LiH³⁺ at a bond length of 0.8: bounding the mean inverse distance from the nucleus of charge 1 from both sides by a moment bootstrap

An electron moves around two fixed nuclei on the z axis: A, of charge 3, at z = −0.4, and B, of charge 1, at z = 0.4. Its distances are a from A and b from B. E is the ground-state energy. In atomic units, without the constant Coulomb energy between A and B,
  H = −∇²/2 + V, with V = −3/a − 1/b.
Take it as known from a trial state that E ≤ −5.77043. The trial state's other means are not bounds, however. The task is to bound the mean inverse distance from the nucleus of charge 1 in the exact state, without a basis set.

The configurations are |a − b| ≤ 0.8 ≤ a + b. Let c = (a² + b² − 0.64)/(2ab), the cosine of the angle between the directions to A and B. The lowest state is unique and has no nodes, so it is a function of a and b. With Δ = ∇²,
  |∇a|² = 1, |∇b|² = 1, ∇a·∇b = c, Δa = 2/a, Δb = 2/b.
The quantity to bound is the mean of O = 1/b. In the trial state, which comes from a large variational calculation, this mean is about 1.34 (computed).

Let ψ be the lowest state, ⟨X⟩ the mean of X with weight |ψ|², and g = ∇ ln ψ. For any function f, ⟨f(H − E)⟩ = 0, which after integrating by parts reads
  ⟨f|g|²/2 + f(V − E) − Δf/4⟩ = 0.
For any vector field Y, integrating by parts gives
  ⟨Y·g + div Y/2⟩ = 0,
where div(h∇v) = ∇h·∇v + hΔv. Here Y and ∇f must stay bounded near the charges, have no jumps, and grow at most like a power, so that no boundary term is left. The bootstrap keeps a few of these identities, forgets that they come from a wave function, and allows any probability distribution of the configuration and of g that satisfies them. The bound is the most extreme mean of any allowed distribution. An identity that this distribution already satisfies can't improve it alone. One that it violates may not either, if other distributions tie with it. To prove a bound, add the identities with multipliers, so that f and Y become sums. Completing the square in g gives
  ⟨f(V − E) − Δf/4 + div Y/2 − |Y|²/(2f)⟩ ≤ 0, provided that f ≥ 0.
As f ≥ 0, this stays true with E raised to −5.77043. Call the function in these brackets U. Then if O + U ≥ C everywhere, ⟨O⟩ ≥ C, and if O − U ≤ C everywhere, ⟨O⟩ ≤ C. “Proved” means that this was verified rigorously for all configurations by Bernstein subdivision. Proved bounds are rounded outwards. Limits are for ε → 0⁺, and a vanishing probability can still add to a mean that is large there. The distributions are rounded, so they meet even the kept identities only to within about 3% of their terms.

Each round scans a list of 26 simple identities (27 for the upper bound) for single additions, taking each f with its matching Y. It also looks for groups, by adding all the identities up to some degree and, if they gain, dropping the least useful in turn. It sets aside additions that gain too little, are numerically doubtful, or would bring more than 6 new identities or 14 in all. Of the rest it keeps the one with the largest estimate of ln(old gap/new gap)/(n + 1), even if another has a better bound. Here n is the number of identities added, and the gap is to the trial state's mean of O. Any other additions shown are picked afterwards, and only if their bounds are worse and don't nearly tie. The tests on the distributions also come afterwards, and play no part in the choice.

First the lower bound. Start with (1), (2) and (3):
  (1) f = 1: ⟨|g|²⟩/2 − 3⟨1/a⟩ − ⟨1/b⟩ − E = 0.
  (2) Y = ∇a: ⟨∇a·g⟩ + ⟨1/a⟩ = 0.
  (3) Y = ∇b: ⟨∇b·g⟩ + ⟨1/b⟩ = 0.
With f = 1 and Y = 3∇a, ⟨O⟩ ≥ 1.27 is proved.
The allowed distribution with the smallest ⟨O⟩ is about this one (computed), which no wave function has:
  probability 0.55 at a = 0.5, b = 1.3 (on the axis, on the side of A), with g = −3∇a
  probability 0.29 at a = 0.25, b = 0.55 (between A and B, on the side of A), with g = −3∇a
  probability 0.16 at a = 1.3, b = 0.5 (on the axis, on the side of B), with g = −3∇a
  probability 0.62ε at a = ε, b = 0.8 + ε (at A), with g = −3∇a

Round 1. Some of the candidate identities, tested on this distribution with E = −5.77043:
  (4) f = b: ⟨b|g|²⟩/2 − ⟨1/b⟩/2 − 1 − 3⟨b/a⟩ − E⟨b⟩ = 0.
    Here the left side is 4.30 − 0.64 − 1.00 − 7.88 + 5.51 ≈ 0.29.
  (5) Y = a∇a: ⟨a∇a·g⟩ + 3/2 = 0.
    Here the left side is −1.67 + 1.50 ≈ −0.17.
  (6) Y = b∇a: ⟨b∇a·g⟩ + ⟨b/a⟩ + ⟨c⟩/2 = 0.
    Here the left side is −2.86 + 2.63 + 0.21 ≈ −0.02.
  (7) Y = b∇b: ⟨b∇b·g⟩ + 3/2 = 0.
    Here the left side is −1.91 + 1.50 ≈ −0.41.
  (8) f = a: ⟨a|g|²⟩/2 − ⟨1/a⟩/2 − 3 − ⟨a/b⟩ − E⟨a⟩ = 0.
    Here the left side is 2.50 − 1.50 − 3.00 − 0.76 + 3.21 ≈ 0.45.
  (9) Y = a∇b: ⟨a∇b·g⟩ + ⟨a/b⟩ + ⟨c⟩/2 = 0.
    Here the left side is −1.23 + 0.76 + 0.21 ≈ −0.26.
Adding identities to those kept so far would give (computed):
  (4), (6) and (7): ⟨O⟩ ≥ 1.275
  (4), (5) and (6): ⟨O⟩ ≥ 1.308
  (5), (8) and (9): no gain (meaning under about 1% of what is left to gain)
Keep (4), (5) and (6). Leaving one of them out would give, for example (computed):
  (4) and (5) alone: no gain
  (4) and (6) alone: no gain
With f = 1.0852 + 0.572b and Y = (3.03 − 0.06a + 2b)∇a + 0.418∇b, ⟨O⟩ ≥ 1.306 is proved.
The allowed distribution with the smallest ⟨O⟩ is about this one (computed), which no wave function has:
  probability 0.776 at a = 0.333, b = 0.829 (on the side of A), with g = −2.99∇a − 0.27∇b
  probability 0.1 at a = 1.2, b = 0.4 (on the axis, on the side of B), with g = −2.86∇a − 0.32∇b
  probability 0.071 at a = 1.3, b = 2.1 (on the axis, on the side of A), with g = −3.13∇a − 0.18∇b
  probability 0.053 at a = 0.085, b = 0.715 (between A and B, on the side of A), with g = −2.98∇a − 0.28∇b

Round 2. Some of the candidate identities, tested on this distribution with E = −5.77043:
  (7) as above.
    Here the left side is −1.24 + 1.50 ≈ 0.26.
  (9) as above.
    Here the left side is −0.966 + 0.662 + 0.170 ≈ −0.134.
  (10) f = ab: ⟨ab|g|²⟩/2 − ⟨a/b⟩/2 − ⟨b/a⟩/2 − ⟨a⟩ − 3⟨b⟩ − ⟨c⟩/2 − E⟨ab⟩ = 0.
    Here the left side is 2.33 − 0.33 − 1.26 − 0.48 − 2.61 − 0.17 + 2.65 ≈ 0.13.
  (8) as above.
    Here the left side is 2.35 − 1.55 − 3.00 − 0.66 + 2.74 ≈ −0.12.
Adding identities to those kept so far would give (computed):
  (7): ⟨O⟩ ≥ 1.3125
  (9): ⟨O⟩ ≥ 1.3094
  (8) and (9): ⟨O⟩ ≥ 1.3123
  (8) and (10): ⟨O⟩ ≥ 1.3198
Keep (8) and (10). Leaving one of them out would give, for example (computed):
  (10) alone: no gain
  (8) alone: ⟨O⟩ ≥ 1.3103
With f = 1.2925 − 0.2a + 0.68b + 0.013ab and Y = (3.495 − 0.65a + 2.4b)∇a + 0.524∇b, ⟨O⟩ ≥ 1.3194 is proved.
The allowed distribution with the smallest ⟨O⟩ is about this one (computed), which no wave function has:
  probability 0.47 at a = 0.593, b = 0.585 (on the side of B), with g = −2.86∇a − 0.33∇b
  probability 0.29 at a = 0.153, b = 0.822 (on the side of A), with g = −2.95∇a − 0.29∇b
  probability 0.24 at a = 0.71, b = 1.51 (on the axis, on the side of A), with g = −3.04∇a − 0.24∇b

Round 3. Some of the candidate identities, tested on this distribution with E = −5.77043:
  (7) as above.
    Here the left side is −1.57 + 1.50 ≈ −0.07.
  (9) as above.
    Here the left side is −0.756 + 0.643 + 0.172 ≈ 0.059.
  (11) Y = b²∇a: ⟨b²∇a·g⟩ + ⟨b²/a⟩ + ⟨bc⟩ = 0.
    Here the left side is −2.85 + 2.32 + 0.44 ≈ −0.09.
  (12) f = a²: ⟨a²|g|²⟩/2 − 3/2 − ⟨a²/b⟩ − 3⟨a⟩ − E⟨a²⟩ = 0.
    Here the left side is 1.38 − 1.50 − 0.37 − 1.48 + 1.69 ≈ −0.28.
  (13) Y = b²∇b: ⟨b²∇b·g⟩ + 2⟨b⟩ = 0.
    Here the left side is −2.08 + 1.75 ≈ −0.33.
  (14) Y = a²∇a: ⟨a²∇a·g⟩ + 2⟨a⟩ = 0.
    Here the left side is −0.894 + 0.987 ≈ 0.093.
Adding identities to those kept so far would give (computed):
  (9): ⟨O⟩ ≥ 1.3209
  (7), (9), (11) and (12): ⟨O⟩ ≥ 1.3254
  (13): ⟨O⟩ ≥ 1.3222
  (14): ⟨O⟩ ≥ 1.3206
Keep (7), (9), (11) and (12). Leaving one of them out would give, for example (computed):
  (7), (9) and (11) alone: ⟨O⟩ ≥ 1.3242
  (7), (9) and (12) alone: ⟨O⟩ ≥ 1.3213
With f = 1.514 − 0.3a + 0.753b + 0.013a² + 0.002ab and Y = (4.073 − 0.98a + 2.7b − 0.05b²)∇a + (0.6065 + 0.09a − 0.02b)∇b, ⟨O⟩ ≥ 1.3248 is proved.
One more round was tried, but did not end in a better proved bound.

Now the upper bound. Start with (1), (2) and (3).
With f = 0.5 and Y = 1.5∇a + 1.5∇b, ⟨O⟩ ≤ 6.2 is proved.
The allowed distribution with the largest ⟨O⟩ is about this one (computed), which no wave function has:
  probability 1 at a = 0.5, b = 1.3 (on the axis, on the side of A), with g = −3∇a − 3∇b
  probability 5.3ε at a = 0.8 + ε, b = ε (at B), with g = −3∇a − 3∇b
  probability 4.1ε at a = ε, b = 0.8 + ε (at A), with g = −3∇a − 3∇b

Round 1. Some of the candidate identities, tested on this distribution with E = −5.77043:
  (4) as above.
    Here the left side is 23.4 − 3.0 − 1.0 − 17.6 + 7.5 ≈ 9.3.
  (6) as above.
    Here the left side is −7.80 + 5.88 + 0.50 ≈ −1.42.
  (7) as above.
    Here the left side is −7.80 + 1.50 ≈ −6.30.
  (5) as above.
    Here the left side is −3.00 + 1.50 ≈ −1.50.
  (8) as above.
    Here the left side is 9.00 − 3.05 − 3.00 − 4.62 + 2.89 ≈ 1.22.
  (9) as above.
    Here the left side is −3.00 + 4.62 + 0.50 ≈ 2.12.
Adding identities to those kept so far would give (computed):
  (4), (5), (6) and (7): ⟨O⟩ ≤ 1.8
  (5), (8) and (9): ⟨O⟩ ≤ 2.2
Keep (4), (5), (6) and (7). Leaving one of them out would give, for example (computed):
  (4), (5) and (6) alone: ⟨O⟩ ≤ 4.3
  (4), (6) and (7) alone: ⟨O⟩ ≤ 2.3
With f = 0.669 + 0.08b and Y = (0.63 − 0.36a + 2b)∇a + (1.8 − 1.4b)∇b, ⟨O⟩ ≤ 1.86 is proved.
The allowed distribution with the largest ⟨O⟩ is about this one (computed), which no wave function has:
  probability 0.77 at a = 0.436, b = 0.906 (on the side of A), with g = −3.08∇a − 0.72∇b
  probability 0.13 at a = 0.884, b = 0.157 (on the side of B), with g = −0.918∇a − 2.32∇b
  probability 0.1 at a = 0.085, b = 0.715 (between A and B, on the side of A), with g = −2.79∇a − 1.1∇b
  probability 0.011ε² at a = 1/ε² + 0.5ε, b = 1/ε² + 0.8 − 0.5ε (far away, on the axis, on the side of A), with g = −20.5∇a + 17.5∇b

Round 2. Some of the candidate identities, tested on this distribution with E = −5.77043:
  (8) as above.
    Here the left side is 2.59 − 1.54 − 3.00 − 1.11 + 2.71 ≈ −0.35.
  (9) as above.
    Here the left side is −1.08 + 1.11 + 0.17 ≈ 0.20.
  (12) as above.
    Here the left side tends to +∞.
  (14) as above.
    Here the left side tends to −∞.
  (15) Y = a²∇b: ⟨a²∇b·g⟩ + ⟨a²/b⟩ + ⟨ac⟩ = 0.
    Here the left side tends to −∞.
  (16) f = b²: ⟨b²|g|²⟩/2 − 3/2 − 3⟨b²/a⟩ − ⟨b⟩ − E⟨b²⟩ = 0.
    Here the left side tends to +∞.
  (13) as above.
    Here the left side tends to −∞.
  (11) as above.
    Here the left side tends to −∞.
  (17) f = b³: ⟨b³|g|²⟩/2 − 3⟨b⟩ − 3⟨b³/a⟩ − ⟨b²⟩ − E⟨b³⟩ = 0.
    Here the left side tends to +∞.
  (18) Y = b³∇a: ⟨b³∇a·g⟩ + ⟨b³/a⟩ + 3⟨b²c⟩/2 = 0.
    Here the left side tends to −∞.
  (19) Y = b³∇b: ⟨b³∇b·g⟩ + 5⟨b²⟩/2 = 0.
    Here the left side tends to −∞.
Adding identities to those kept so far would give (computed):
  (8) and (9): ⟨O⟩ ≤ 1.82
  (12), (14) and (15): ⟨O⟩ ≤ 1.69
  (9): ⟨O⟩ ≤ 1.82
  (17), (18) and (19): ⟨O⟩ ≤ 1.64
  (11), (13) and (16): ⟨O⟩ ≤ 1.57
Keep (11), (13) and (16). Leaving one of them out would give, for example (computed):
  (13) and (16) alone: ⟨O⟩ ≤ 1.65
  (11) and (16) alone: ⟨O⟩ ≤ 1.83
With f = 0.92 − 0.66b + 0.2b² and Y = (0.67 − 0.2a + 2.2b − 1.3b²)∇a + (1.69 − 2.64b + 1.1b²)∇b, ⟨O⟩ ≤ 1.59 is proved.
The allowed distribution with the largest ⟨O⟩ is about this one (computed), which no wave function has:
  probability 0.385 at a = 0.55, b = 0.89 (on the side of A), with g = −3.03∇a − 0.43∇b
  probability 0.24 at a = 0.39, b = 1.19 (on the axis, on the side of A), with g = −3.28∇a − 0.25∇b
  probability 0.22 at a = 0.155, b = 0.645 (between A and B, on the side of A), with g = −2.63∇a − 0.77∇b
  probability 0.15 at a = 1.07, b = 0.27 (on the axis, on the side of B), with g = −1.26∇a − 1.4∇b
  probability 0.005 at a = 0.65, b = 0.15 (between A and B, on the side of B), with g = −1.02∇a − 1.6∇b

Round 3. Some of the candidate identities, tested on this distribution with E = −5.77043:
  (14) as above.
    Here the left side is −0.97 + 1.01 ≈ 0.04.
  (15) as above.
    Here the left side is −0.791 + 0.820 + 0.315 ≈ 0.344.
  (8) as above.
    Here the left side is 2.33 − 1.44 − 3.00 − 0.99 + 2.90 ≈ −0.20.
  (9) as above.
    Here the left side is −1.08 + 0.99 + 0.17 ≈ 0.08.
  (20) Y = ab∇a: ⟨ab∇a·g⟩ + 3⟨b⟩/2 + ⟨ac⟩/2 = 0.
    Here the left side is −1.16 + 1.22 + 0.16 ≈ 0.22.
Adding identities to those kept so far would give (computed):
  (14): ⟨O⟩ ≤ 1.571
  (15): ⟨O⟩ ≤ 1.543
  (8) and (9): ⟨O⟩ ≤ 1.548
  (20): ⟨O⟩ ≤ 1.504
Keep (20). With f = 1.03 − 0.74b + 0.17b² and Y = (1.01 − 0.47a + 2b + 0.4ab − 1.5b²)∇a + (1.8 − 3b + 1.3b²)∇b, ⟨O⟩ ≤ 1.51 is proved.
The allowed distribution with the largest ⟨O⟩ is about this one (computed), which no wave function has:
  probability 0.521 at a = 0.49, b = 0.79 (on the side of A), with g = −2.86∇a − 0.44∇b
  probability 0.24 at a = 0.37, b = 1.17 (on the axis, on the side of A), with g = −3.26∇a − 0.18∇b
  probability 0.12 at a = 0.11, b = 0.69 (between A and B, on the side of A), with g = −2.76∇a − 0.58∇b
  probability 0.093 at a = 0.904, b = 0.207 (on the side of B), with g = −1.14∇a − 1.4∇b
  probability 0.026 at a = 2.4, b = 1.6 (on the axis, on the side of B), with g = −2.77∇a − 1.17∇b

Round 4. Some of the candidate identities, tested on this distribution with E = −5.77043:
  (9) as above.
    Here the left side is −1.02 + 0.86 + 0.18 ≈ 0.02.
  (21) Y = ab∇b: ⟨ab∇b·g⟩ + 3⟨a⟩/2 + ⟨bc⟩/2 = 0.
    Here the left side is −1.02 + 0.76 + 0.19 ≈ −0.07.
  (14) as above.
    Here the left side is −1.23 + 1.01 ≈ −0.22.
  (8) as above.
    Here the left side is 2.42 − 1.46 − 3.00 − 0.86 + 2.91 ≈ 0.01.
Adding identities to those kept so far would give (computed):
  (9), (14) and (21): ⟨O⟩ ≤ 1.429
  (9): no gain
  (8) and (9): no gain
Keep (9), (14) and (21). Leaving one of them out would give, for example (computed):
  (9) and (21) alone: ⟨O⟩ ≤ 1.452
  (9) and (14) alone: ⟨O⟩ ≤ 1.452
With f = 1.331 − 0.77b + 0.14b² and Y = (3.05 − 1.3a − 0.3b − 0.3a² + 1.3ab − 0.6b²)∇a + (0.851 + 1.4a − 1.6b − ab + 0.8b²)∇b, ⟨O⟩ ≤ 1.433 is proved.

Together, 1.3248 ≤ ⟨O⟩ ≤ 1.433.